O(3) quantum rotors on the four-dimensional hypercubic lattice

Each site of the infinite four-dimensional hypercubic lattice has a unit vector n with 3 components, whose squared angular momentum L² has levels l(l + 1). A site has 8 neighbours.
H = ½ Σ L_i² − (3/2) Σ_⟨ij⟩ n_i·n_j.
Bound the ground-state energy per site, e.

Bounds are rounded outwards (lower ones down, upper ones up). Gaps come from the printed bounds.

Write the coupling as −6n·γn, where the matrix γ has 1/8 on bonds. Then −1 ≤ γ ≤ 1, and dropping L² gives e ≥ −6. Next give each bond the share |γ_ij| of its ends' kinetic energy. Its ground state is rotation invariant, and there it is |γ_ij| times the pendulum L² − 12 cos θ, with cos θ = n_i·n_j, which is tridiagonal on the zonal harmonics C_l, since cos θ C_l = ((l + 1)C_(l+1) + l C_(l−1))/(2l + 1). Its off-diagonal entries are negative, so putting any positive numbers in place of the C_l bounds it by the least ratio of a row's value to its C_l. Successive ratios C_l/C_(l−1) = 0.635, 0.415, 0.283, 0.202, 0.176, 1, 1, … give at least −7.621. The shares add up to ½ per site, so e ≥ −3.811.

Completing a square gives L_i² ≥ div F_i − F_i² for any tangent field F_i. For a matrix B = b(γ), let F_i be the part of (Bn)_i tangent to the sphere, and s = n_i·(Bn)_i. Then L_i² ≥ 2(B_ii − s) + s² − (Bn)_i², and s² − 2s ≥ −1. What is left of H is a quadratic form in unit vectors, which its extreme eigenvalue bounds, so
e ≥ tr b − 1/2 − ½ max(b² + 12γ),
with the trace taken per site and the maximum over −1 ≤ γ ≤ 1. Closed walks give tr γ² = 8/8² = 1/8, tr γ⁴ = 168/8⁴ and tr γ⁶ = 5120/8⁶, while tr γ = tr γ³ = tr γ⁵ = 0.
b = 2.74 − 2.19γ has tr b = 2.74 and b² + 12γ = 7.5076 − 0.0012γ + 4.7961γ² ≤ 12.305, so e ≥ −3.913.
b = 3.45 − 1.97γ − 1.35γ² has tr b = 3.28125 and b² + 12γ = 11.9025 − 1.593γ − 5.4341γ² + 5.319γ³ + 1.8225γ⁴ ≤ 12.017, so e ≥ −3.228.
b = 3.46 − 1.73γ − 0.98γ² − 0.68γ³ has tr b = 3.3375 and b² + 12γ = 11.9716 + 0.0284γ − 3.7887γ² − 1.3148γ³ + 3.3132γ⁴ + 1.3328γ⁵ + 0.4624γ⁶ ≤ 12.005, so e ≥ −3.165.
The spherical model's b = √(12 − 12γ) has tr b ≥ 3.4014 by Gauss quadrature, so e ≥ −3.099, which is the spin-wave energy less 1/2, but for rounding and the error of that quadrature.

From above, independent rotors with |ψ|² = exp(κ cos θ) have ⟨cos θ⟩ = m(κ) = coth κ − 1/κ and energy ¼κm − 6m². At κ = 6.4, m = 0.8438 and e ≤ −2.921. If |ψ|² is the distribution of the directions of correlated Gaussian vectors, the bound is only −2.155.

The table collects the lower bounds, by the degree of b. Gaps to −2.921 are relative to the best trial state's |e|, 2.921.
method | e ≥ | gap | seconds
single bonds | −3.811 | 30% | –
degree 1 | −3.913 | 34% | 0.006
degree 2 | −3.228 | 11% | 0.01
degree 3 | −3.165 | 8.4% | 0.01
degree 5 | −3.110 | 6.5% | 0.04
degree 8 | −3.101 | 6.2% | 0.08
square root | −3.099 | 6.1% | 0.07
So −3.099 ≤ e ≤ −2.921. Second-order perturbation theory gives −(4 × 9/4)/6 ≈ −1.500, above a trial state. Spin waves give −6 + 3.402 ≈ −2.60, above a trial state.
The structure factor S(k) averages to n² = 1 over the zone. For k ≠ 0, reflection positivity caps each component's susceptibility at 1/ε, with ε = 12(1 − γ(k)), and its double commutator with H is 2/3. So S(k) ≤ ½√(6/ε), whose average is at most ½√6 × 0.309. The rest, at least 0.62, must sit at k = 0, which proves long-range order.

With N components, the coupling scaled as N(N − 1), and the better lower bound's gap relative to the size of the upper bound:
N | factor | e ≥ (bonds) | e ≥ (square root) | e ≤ | state | gap
2 | 1/3 | −1.327 | −1.144 | −1.059 | product | 8.0%
5 | 10/3 | −12.32 | −9.58 | −9.13 | product | 4.9%
9 | 12 | −43.48 | −32.87 | −31.58 | product | 4.1%
16 | 40 | −143.40 | −106.78 | −103.05 | product | 3.6%
32 | 496/3 | −589.20 | −434.20 | −420.84 | Gaussian | 3.2%